Sobolev-type inequalities for a three-term power-law potential in two dimensions

(a) A particle in two dimensions has H = −∇² + V with V = 9r² + 4r − 1/r (ħ²/2m = 1). E₀ is its lowest energy with angular momentum ℓ = 1. Bound E₀ from below by integrals over the classically allowed region.
(b) As in (a), with ℓ = 2.
(c) As in (a), with ℓ = 3.

Bounds are rounded outwards (lower ones down, upper ones up), and integrals are rounded up. Gaps and percentages come from the rounded numbers as printed.

(a) Writing ψ = re^(iθ)f(r) makes f a radial function in 4 dimensions, with ∇²f = f″ + 3f′/r and weight r³.

On the line, a well −v binds with energy at most κ², where κ^(2p − 1) = Cₚ∫vᵖ, C₁ = 1/2, C₂ = 3/16 and C₃ = 5/36 (Keller's sharp form of Sobolev's inequality). In the variable ln r, H ≥ μ says that the well r²(μ − V) binds with κ ≤ 1. V increases, so for μ = V(R) it is enough that Cₚ∫r^(2p − 1)(μ − V)ᵖ dr over (0, R) is at most 1.

With r = Rs, μ − V = a(1 − s²) + b(1 − s) + k(1/s − 1), where a = 9R², b = 4R and k = 1/R. Let Iₚ = ∫r^(2p − 1)(μ − V)ᵖ over (0, R).

I₁ = R²(a/4 + b/6 + k/2) = 9R⁴/4 + 2R³/3 + R/2. At R = 0.84, with each term rounded up, that is at most 1.121 + 0.396 + 0.42 = 1.937, within the allowed 2, so E₀ ≥ 9·0.84² + 4·0.84 − 1/0.84 > 8.519.

I₂ = R⁴(a²/24 + 11ab/210 + ak/10 + b²/60 + bk/15 + k²/12) = 27R⁸/8 + 66R⁷/35 + 4R⁶/15 + 9R⁵/10 + 4R⁴/15 + R²/12. At R = 0.96, with each term rounded up, that is at most 2.435 + 1.418 + 0.209 + 0.734 + 0.227 + 0.077 = 5.1, within the allowed 16/3, so E₀ ≥ 9·0.96² + 4·0.96 − 1/0.96 > 11.092.

I₃ = R⁶(a³/120 + 71a²b/4620 + 11a²k/420 + ab²/105 + abk/30 + 9ak²/280 + b³/504 + 3b²k/280 + 3bk²/140 + k³/60) = 243R¹²/40 + 1917R¹¹/385 + 48R¹⁰/35 + 2833R⁹/1260 + 6R⁸/5 + 6R⁷/35 + 81R⁶/280 + 3R⁵/35 + R³/60. At R = 0.92, with each term rounded up, that is at most 2.234 + 1.99 + 0.596 + 1.062 + 0.616 + 0.096 + 0.176 + 0.057 + 0.013 = 6.84, within the allowed 36/5, so E₀ ≥ 9·0.92² + 4·0.92 − 1/0.92 > 10.210.

Upper bound. The mean energy of any trial state is at least E₀. The state f = e^(−a²r²/2) has ⟨rⁿ⁺²⟩/⟨rⁿ⟩ = (n + 4)/(2a²) and ⟨r⟩ = 3√π/(4a), and kinetic energy 2a². So ⟨H⟩ = 2a² + 18/a² + 3√π/a − √π·a/2, which has a minimum near a = 1.90, and a = 15/8 gives E₀ ≤ 225/32 + 128/25 + 8√π/5 − 15√π/16 < 13.326.

So 11.092 ≤ E₀ ≤ 13.326, a gap of 31% of the kinetic energy (7.24). Numerically (uncertified) E₀ ≈ 13.3032. On the same scale the lower bounds 8.519, 11.092 and 10.210 miss it by 66%, 31% and 43%, and the upper by 0.31%.

(b) Writing ψ = r²e^(2iθ)f(r) makes f a radial function in 6 dimensions, with ∇²f = f″ + 5f′/r and weight r⁵.

In the variable ln r, H ≥ μ says that the well r²(μ − V) binds with κ ≤ 2. V increases, so for μ = V(R) it is enough that Cₚ∫r^(2p − 1)(μ − V)ᵖ dr over (0, R) is at most 2^(2p − 1).

With r = Rs, μ − V = a(1 − s²) + b(1 − s) + k(1/s − 1), where a = 9R², b = 4R and k = 1/R.

I₁ = R²(a/4 + b/6 + k/2) = 9R⁴/4 + 2R³/3 + R/2. At R = 1.04, with each term rounded up, that is at most 2.633 + 0.75 + 0.52 = 3.903, within the allowed 4, so E₀ ≥ 9·1.04² + 4·1.04 − 1/1.04 > 12.932.

I₂ = R⁴(a²/24 + 11ab/210 + ak/10 + b²/60 + bk/15 + k²/12) = 27R⁸/8 + 66R⁷/35 + 4R⁶/15 + 9R⁵/10 + 4R⁴/15 + R²/12. At R = 1.29, with each term rounded up, that is at most 25.89 + 11.21 + 1.23 + 3.22 + 0.74 + 0.14 = 42.43, within the allowed 128/3, so E₀ ≥ 9·1.29² + 4·1.29 − 1/1.29 > 19.361.

I₃ = R⁶(a³/120 + 71a²b/4620 + 11a²k/420 + ab²/105 + abk/30 + 9ak²/280 + b³/504 + 3b²k/280 + 3bk²/140 + k³/60) = 243R¹²/40 + 1917R¹¹/385 + 48R¹⁰/35 + 2833R⁹/1260 + 6R⁸/5 + 6R⁷/35 + 81R⁶/280 + 3R⁵/35 + R³/60. At R = 1.27, with each term rounded up, that is at most 107 + 69.1 + 15 + 19.4 + 8.2 + 1 + 1.3 + 0.3 + 0.1 = 221.4, within the allowed 1152/5, so E₀ ≥ 9·1.27² + 4·1.27 − 1/1.27 > 18.808.

Upper bound. The state f = e^(−a²r²/2) has ⟨rⁿ⁺²⟩/⟨rⁿ⟩ = (n + 6)/(2a²) and ⟨r⟩ = 15√π/(16a), and kinetic energy 3a². So ⟨H⟩ = 3a² + 27/a² + 15√π/(4a) − 3√π·a/8, which has a minimum near a = 1.85, and a = 11/6 gives E₀ ≤ 121/12 + 972/121 + 45√π/22 − 11√π/16 < 20.524.

So 19.361 ≤ E₀ ≤ 20.524, a gap of 11% of the kinetic energy (10.3). Numerically (uncertified) E₀ ≈ 20.5129. On the same scale the lower bounds 12.932, 19.361 and 18.808 miss it by 74%, 11% and 17%, and the upper by 0.11%.

(c) Writing ψ = r³e^(3iθ)f(r) makes f a radial function in 8 dimensions, with ∇²f = f″ + 7f′/r and weight r⁷.

In the variable ln r, H ≥ μ says that the well r²(μ − V) binds with κ ≤ 3. V increases, so for μ = V(R) it is enough that Cₚ∫r^(2p − 1)(μ − V)ᵖ dr over (0, R) is at most 3^(2p − 1).

With r = Rs, μ − V = a(1 − s²) + b(1 − s) + k(1/s − 1), where a = 9R², b = 4R and k = 1/R.

I₁ = R²(a/4 + b/6 + k/2) = 9R⁴/4 + 2R³/3 + R/2. At R = 1.15, with each term rounded up, that is at most 3.936 + 1.014 + 0.575 = 5.525, within the allowed 6, so E₀ ≥ 9·1.15² + 4·1.15 − 1/1.15 = 143823/9200 > 15.6329.

I₂ = R⁴(a²/24 + 11ab/210 + ak/10 + b²/60 + bk/15 + k²/12) = 27R⁸/8 + 66R⁷/35 + 4R⁶/15 + 9R⁵/10 + 4R⁴/15 + R²/12. At R = 1.515, with each term rounded up, that is at most 93.7 + 34.6 + 3.3 + 7.2 + 1.5 + 0.2 = 140.5, within the allowed 144, so E₀ ≥ 9·1.515² + 4·1.515 − 1/1.515 > 26.0569.

I₃ = R⁶(a³/120 + 71a²b/4620 + 11a²k/420 + ab²/105 + abk/30 + 9ak²/280 + b³/504 + 3b²k/280 + 3bk²/140 + k³/60) = 243R¹²/40 + 1917R¹¹/385 + 48R¹⁰/35 + 2833R⁹/1260 + 6R⁸/5 + 6R⁷/35 + 81R⁶/280 + 3R⁵/35 + R³/60. At R = 1.525, with each term rounded up, that is at most 962 + 517 + 94 + 101 + 36 + 4 + 4 + 1 + 1 = 1720, within the allowed 8748/5, so E₀ ≥ 9·1.525² + 4·1.525 − 1/1.525 > 26.3748.

Upper bound. The state f = e^(−a²r²/2) has ⟨rⁿ⁺²⟩/⟨rⁿ⟩ = (n + 8)/(2a²) and ⟨r⟩ = 35√π/(32a), and kinetic energy 4a². So ⟨H⟩ = 4a² + 36/a² + 35√π/(8a) − 5√π·a/16, which has a minimum near a = 1.83, and a = 11/6 gives E₀ ≤ 121/9 + 1296/121 + 105√π/44 − 55√π/96 < 27.3695.

So 26.3748 ≤ E₀ ≤ 27.3695, a gap of 7.4% of the kinetic energy (13.4). Numerically (uncertified) E₀ ≈ 27.36539. On the same scale the lower bounds 15.6329, 26.0569 and 26.3748 miss it by 88%, 9.8% and 7.4%, and the upper by 0.031%.